The best shape of cluster for the ionic Hubbard model on a chain with pentagons and three sites per cell at n = 1

Spin-½ electrons move on an infinite one-dimensional lattice with sites A, B and C in each cell. Each cell's bonds, with the far end's cell offset in brackets, are of three types:
  α: A–C
  β: B–C, B–A(1)
  γ: A–C(1)
Coordination numbers are 3 for A and C, and 2 for B.

  H = −Σ_bonds t T_ij + Σ_sites [U d_i + ε n_i],

with T_ij = Σ_σ (c†_iσ c_jσ + h.c.), n_i = n_i↑ + n_i↓ and d_i = n_i↑ n_i↓. Here t = 1 and U = 12; ε = 0.5 on A and C; ε = −0.5 on B. There is n = 1 electron per site, and e is the ground-state energy per site.

Which of these clusters of six sites gives the highest lower bound on e? Sites are named by position, so B1 is site B of cell 1.
  (a) A0 C0 B1 C1 A2 C3
  (b) A0 B0 C0 A1 B2 C2
  (c) B0 C0 A1 C1 B2 C2
  (d) A0 B0 C0 A1 A2 C2
  (e) B0 A1 C1 A2 B2 C2
  (f) A0 B0 A1 B1 C1 A2
  (g) A0 B0 A1 B1 C1 C2
  (h) A0 B0 C0 A1 C1 C2
  (i) A0 B0 C0 A1 B1 C1

Bounds are rounded outwards (lower ones down, upper ones up). Gaps come from the printed numbers.

Averaging a ground state over the lattice's symmetries keeps its energy and gives equivalent terms equal means. The equivalent sites are A ~ C. So if a cluster operator h has the same total coefficient, for each type of term, as one cell of H − μ Σ n_i, then 3e − 3μ = ⟨h⟩, which is at least the lowest level λ of h over all sectors of particle number and Sᶻ. Each bound has its own best μ, and a cluster's means refer to a mixture of the lowest states of h with the right density. A cell has one α bond, two β bonds and one γ bond, so with the sites numbered as listed, equal weights are:
cluster | bonds | shape | weight of a bond (α, β, γ) | of a site (A, B)
(a) | α 12, β 34 35, γ 14 56 | path | 1, 1, 1/2 | 2/5, 1
(b) | α 13, β 23 24 56, γ 46 | path | 1, 2/3, 1 | 1/2, 1/2
(c) | α 34, β 12 13 56, γ 36 | tree | 1, 2/3, 1 | 1/2, 1/2
(d) | α 13 56, β 23 24, γ 46 | path | 1/2, 1, 1 | 2/5, 1
(e) | α 23 46, β 12 56, γ 26 | tree | 1/2, 1, 1 | 1/2, 1/2
(f) | α 35, β 23 45 46, γ 15 | tree | 1, 2/3, 1 | 1/2, 1/2
(g) | α 35, β 23 45, γ 15 36 | tree | 1, 1, 1/2 | 1/2, 1/2
(h) | α 13 45, β 23 24, γ 15 46 | 5-ring, one dangling site | 1/2, 1, 1/2 | 2/5, 1
(i) | α 13 46, β 23 24 56, γ 16 | 5-ring, one dangling site | 1/2, 2/3, 1 | 1/2, 1/2

Upper bounds come from trial states. Uncorrelated sites, filled at random so as to minimize just the on-site terms, have energy 1/6. A Hartree–Fock state in a quadrupled cell (local spins up to 0.49, hardly any net spin) gives e ≤ −0.0349. Matrix-product states of bond dimension 16, 40 and 100 give e ≤ −0.0836, −0.0931 and −0.0946. A gap is the distance from a lower bound to −0.0946, relative to the energy 1/6 + 0.0946 ≈ 0.2613 gained over the uncorrelated sites.

Each bound is at its best μ. N lists the particle numbers in one optimal mixture, with uncertified probabilities.
cluster | equal weights | optimized weights | gap | N | seconds
(a) | −0.3768 | −0.2794 | 71% | 5 (0.03), 6 (0.95), 7 (0.02) | 0.6
(b) | −0.3607 | −0.3211 | 87% | 6 (0.99), others (0.01) | 0.6
(c) | −0.3384 | −0.1572 | 24% | 5 (0.017), 6 (0.966), 7 (0.017) | 1
(d) | −0.3304 | −0.2490 | 59% | 4 (0.006), 6 (0.992), others (0.002) | 0.5
(e) | −0.3484 | −0.2007 | 41% | 6 | 0.3
(f) | −0.3384 | −0.1572 | 24% | 5 (0.017), 6 (0.966), 7 (0.017) | 0.8
(g) | −0.3484 | −0.2007 | 41% | 6 | 0.3
(h) | −0.2213 | −0.1464 | 20% | 5 (0.01), 6 (0.99) | 0.7
(i) | −0.2462 | −0.1581 | 24% | 6 | 0.7

Cluster (h) is best either way.

The weights of (b), at μ = 6.24, round to
  h = −T_13 − 0.99 T_23 − 0.83 T_24 − 0.18 T_56 − T_46 − 0.27 d_1 + 12.28 d_3 + 7.77 d_4 + 4.22 d_6 + 12.03 d_2 − 0.03 d_5 + 0.16 n_1 − 6.05 n_3 − 3.68 n_4 − 1.91 n_6 − 6.75 n_2 + 0.01 n_5.
With 0, 1, 2, … electrons the lowest levels are about 0.00, −7.62, −13.53, −17.54, −19.57, −19.680, −19.683, −19.688, −19.53, −17.12, −12.97, −7.47, −0.44. The proved minimum gives e ≥ [−19.6876 + 6.24 × 3]/3 ≥ −0.3226. A separate certificate, not shown, has less rounded coefficients, and its own minimum over all particle numbers gives −0.3211.

The weights of (c), at μ = 6.25, round to
  h = −T_34 − 0.45 T_12 − 1.49 T_13 − 0.06 T_56 − T_36 − 0.13 d_2 + 21.52 d_3 + 0.9 d_4 + 1.71 d_6 + 12.01 d_1 − 0.01 d_5 + 0.07 n_2 − 10.41 n_3 − 0.38 n_4 − 0.78 n_6 − 6.75 n_1.
The levels are about 0.00, −11.11, −17.92, −18.80, −19.211, −19.221, −19.222, −19.224, −19.217, −18.66, −17.64, −12.14, −0.50. The proved minimum gives e ≥ [−19.2238 + 6.25 × 3]/3 ≥ −0.1580. A separate certificate with less rounded coefficients gives −0.1572.

For (h), at μ = 5.74, h is the sum over rows of the coefficient times the average of the operators.
operators | equal share | mean at equal shares (uncertified) | optimized coefficient, rounded
T_ij on α bonds, total −1:
  T_13 | 1/2 | 0.24 | −0.17
  T_45 | 1/2 | 0.26 | −0.83
T_ij on β bonds, total −2:
  T_23 | 1/2 | 0.77 | −0.57
  T_24 | 1/2 | 0.51 | −1.43
T_ij on γ bonds, total −1:
  T_15 | 1/2 | 0.75 | −0.14
  T_46 | 1/2 | 0.66 | −0.86
d_i on A and C, total 24:
  d_1 | 1/5 | 0.02 | 0.8
  d_3 | 1/5 | 0.03 | 1.19
  d_4 | 1/5 | 0.04 | 19.7
  d_5 | 1/5 | 0.03 | 1.97
  d_6 | 1/5 | 0.02 | 0.34
n_i on A and C, total −10.48:
  n_1 | 1/5 | 1.00 | −0.1
  n_3 | 1/5 | 1.00 | −0.32
  n_4 | 1/5 | 1.00 | −9.42
  n_5 | 1/5 | 1.00 | −0.66
  n_6 | 1/5 | 1.00 | 0.02
The terms that leave no choice add 12 d_2 − 6.24 n_2.
The levels are about 0.00, −10.10, −16.38, −17.10, −17.56, −17.658, −17.661, −17.24, −16.62, −15.59, −14.21, −8.27, 2.56. The proved minimum gives e ≥ [−17.6610 + 5.74 × 3]/3 = −0.1470. A separate certificate with less rounded coefficients gives −0.1464. Equal weights let ⟨T_23⟩ exceed ⟨T_24⟩ by 0.26, and the optimum brings both to about 0.50.

The gap 0.0518 of (h) splits among the terms of H by the difference of their uncertified means:
term | coefficient per site | mean in the bound | in the best trial state | part of the gap
T_ij on α bonds | −1/3 | 0.3624 | 0.2684 | 0.0313
T_ij on β bonds | −2/3 | 0.5034 | 0.4327 | 0.0471
T_ij on γ bonds | −1/3 | 0.5204 | 0.3971 | 0.0411
d_i on A and C | 8 | 0.0268 | 0.0208 | −0.0480
d_i on B | 4 | 0.0260 | 0.0211 | −0.0196
n_i on A and C | 1/3 | 0.9972 | 0.9970 | −0.0001
n_i on B | −1/6 | 1.0057 | 1.0061 | −0.0001
These approximate parts add up to 0.0517.

Two shapes can share H, each adding its own λ. Pairing (h) with (a), (b), (c), (d), (e), (f), (g) or (i) gains nothing at this precision.

Result: −0.1464 ≤ e ≤ −0.0946, a gap of 20%. The lower bound comes from the separate certificate for cluster (h). The best mean-field energy found, −0.0349, is too high by 0.0597 to 0.1115.

With U set to zero, the optimized bounds become (a) −1.6852, (b) −1.6898, (c) −1.5047, (d) −1.6458, (e) −1.5275, (f) −1.5047, (g) −1.5275, (h) −1.4772 and (i) −1.4283, so now (i) is best.